Pairing of 16 active neutrons in the orbits below ²⁰⁸Pb: quasi-spin bounds

Above a frozen core, the model keeps four levels (i13/2, p3/2, f5/2, p1/2) at ε = 0, 0.7, 1, 1.6 MeV, with room for Ω = 7, 2, 3, 1 time-reversed pairs. All 16 neutrons are paired (seniority 0). With p_j pairs in level j, and S₊ = Σ S_j₊ creating a pair in any state,
H = 1.4 p₂ + 2 p₃ + 3.2 p₄ − G S₊S₋, G = 0.06 MeV.
Bound the lowest energy E in this sector.

Bounds are rounded outwards (lower ones down, upper ones up), and the terms that go into them to the safe side. Gaps come from the printed numbers, unless stated otherwise.

The levels are quasi-spins 7/2, 1, 3/2, 1/2, with S_j₊S_j₋ = p_j(Ω_j − p_j + 1). The Fermi sea p = (7, 1, 0, 0) gives E ≤ 1.4 − 0.06·(7·1 + 1·2) = 0.86. The total quasi-spin is ≤ 13/2, so its Casimir gives S₊S₋ ≤ 8·6 = 48 and E ≥ 1.4 − 0.06·48 = −1.48. The state φ that attains 48 fills each level to 8/13, and has energy (8/13)·12 − 2.88 ≤ 4.5047.

Schur complement. The state φ draws 8 of 13 places without replacement, so its energy variance is (8·5/12)·[26.16/13 − (12/13)²] ≤ 3.86746. Orthogonal to φ the quasi-spin is ≤ 11/2, so S₊S₋ ≤ 7·5 and H ≥ 1.4 − 0.06·35 = −0.7. With φ's energy rounded down, the lower root of (4.50461 − E)(−0.7 − E) = 3.86746 gives E ≥ −1.3596.

Cauchy–Schwarz. With weights w = 0.54, 0.26, 0.17, 0.03 of sum 1, S₊S₋ ≤ Σ S_j₊S_j₋/w_j, so H ≥ Σ f_j(p_j) with convex f_j:
f₁ = −(0.06/0.54) p(8 − p), increments −0.7778, −0.5556, −0.3333, −0.1111, 0.1111, 0.3333, 0.5556
f₂ = 1.4 p − (0.06/0.26) p(3 − p), increments 0.9385, 1.4000
f₃ = 2 p − (0.06/0.17) p(4 − p), increments 0.9412, 1.6471, 2.3529
f₄ = 3.2 p − (0.06/0.03) p(2 − p), increments 1.2000
The 8 smallest increments end at 0.9385 (next: 0.9412) and give p = (7, 1, 0, 0), so E ≥ −0.77778 + 0.93846 + 0 + 0 ≥ 0.1606.

Two-level pieces. Write H as a sum of three pieces, each with one step of the spectrum and a share of G, so that E is at least the sum of their minima. With q pairs above level k, a piece is tridiagonal in q, for two quasi-spins that Perron–Frobenius makes maximal.
k | piece | quasi-spins | q | lowest ≥
1 | 1.4 q − 0.045 S₊S₋ | 7/2, 3 | 1 to 6 | 0.67384
2 | 0.6 q − 0.0144 S₊S₋ | 9/2, 2 | 0 to 4 | −0.25849
3 | 1.2 q − 0.0006 S₊S₋ | 6, 1/2 | 0 to 1 | −0.02402
Piece 1 has diagonal (0.815, 1.81, 2.985, 4.34, 5.875, 7.59) and off-diagonal −0.045·(√70, 12, √180, √160, √90). Shifted by −0.67384, its pivots are 0.141, 0.132, 0.102, 0.0835, 1.32, 6.8 > 0.
Piece 2 has diagonal (−0.2304, 0.24, 0.768, 1.3536, 1.9968) and off-diagonal −0.0144·(8, √126, 12, 10). Shifted by 0.25849, its pivots are 0.0281, 0.0260, 0.0232, 0.328, 2.2 > 0.
Piece 3 has diagonal (−0.024, 1.1742) and off-diagonal −0.0006·(√40). Shifted by 0.02402, its pivots are 2.00×10⁻⁵, 0.48 > 0.
Summing all three, E ≥ 0.3913.

Pair vibrations (RPA). Close the lowest level, with seven pairs and energy 0. Let b = S_j₋/√Ω_j above and S_j₊/√Ω_j below. Then b†b is at most the number of excitations and [b, b†] ≤ 1, so Bogoliubov's sum of squares for true bosons, if stable, still bounds H from below. The modes solve
7/z + 2/(1.4 − z) + 3/(2 − z) + 1/(3.2 − z) = 1/0.06.
At z = 1.09118 the left side is at most 6.4151 + 6.4763 + 3.3010 + 0.4742 < 1/0.06, so this chemical potential is stable, and the root below that is ≤ 0.60189. Its shift from the closed level gives the zero-point energy, and the extra pair counts at the chemical potential, so E ≥ 0 + 1.09118 − (0.60189 − 0) ≥ 0.4892.

The projected BCS state (S₁₊ + 0.16 S₂₊ + 0.052 S₃₊ + 0.022 S₄₊)⁸|0⟩/8! has a squared norm of about 0.0678, the t⁸ coefficient of (1 + t)⁷ (1 + 0.0256 t)² (1 + 0.002704 t)³ (1 + 0.000484 t). It has ⟨p⟩ ≈ 6.88, 0.940, 0.170, 0.0103 and, from unrounded values, Σ 2ε_j⟨p_j⟩ ≤ 1.688641 and ⟨S₊S₋⟩ ≥ 16.741572, so E ≤ 1.688641 − 0.06·16.741572 ≤ 0.68415. Barta's least and greatest local energies Hψ/ψ for a converged ψ > 0 (23 components, 10 ms) give 0.66953 ≤ E ≤ 0.66954, with ⟨p⟩ ≈ 6.88, 0.949, 0.158, 0.0109. That upper bound is a gain of 0.19046 MeV on the sea, of which this projected state misses 7.7%.

The column G = 0.06 gives the gap from each lower bound above to 0.66954, as a share of that gain. The other two use their own gains, and retuned, unrounded bounds.
method | G = 0.015 | G = 0.06 | G = 0.24 | time
Casimir | 6830% | 1129% | 102% | <1 ms
Schur | 11685% | 1065% | 56% | <1 ms
Cauchy–Schwarz | 1460% | 267% | 75% | 50 ms
two-level pieces | 759% | 146% | 9.9% | 40 ms
bosons | 34% | 95% | 59% | 40 ms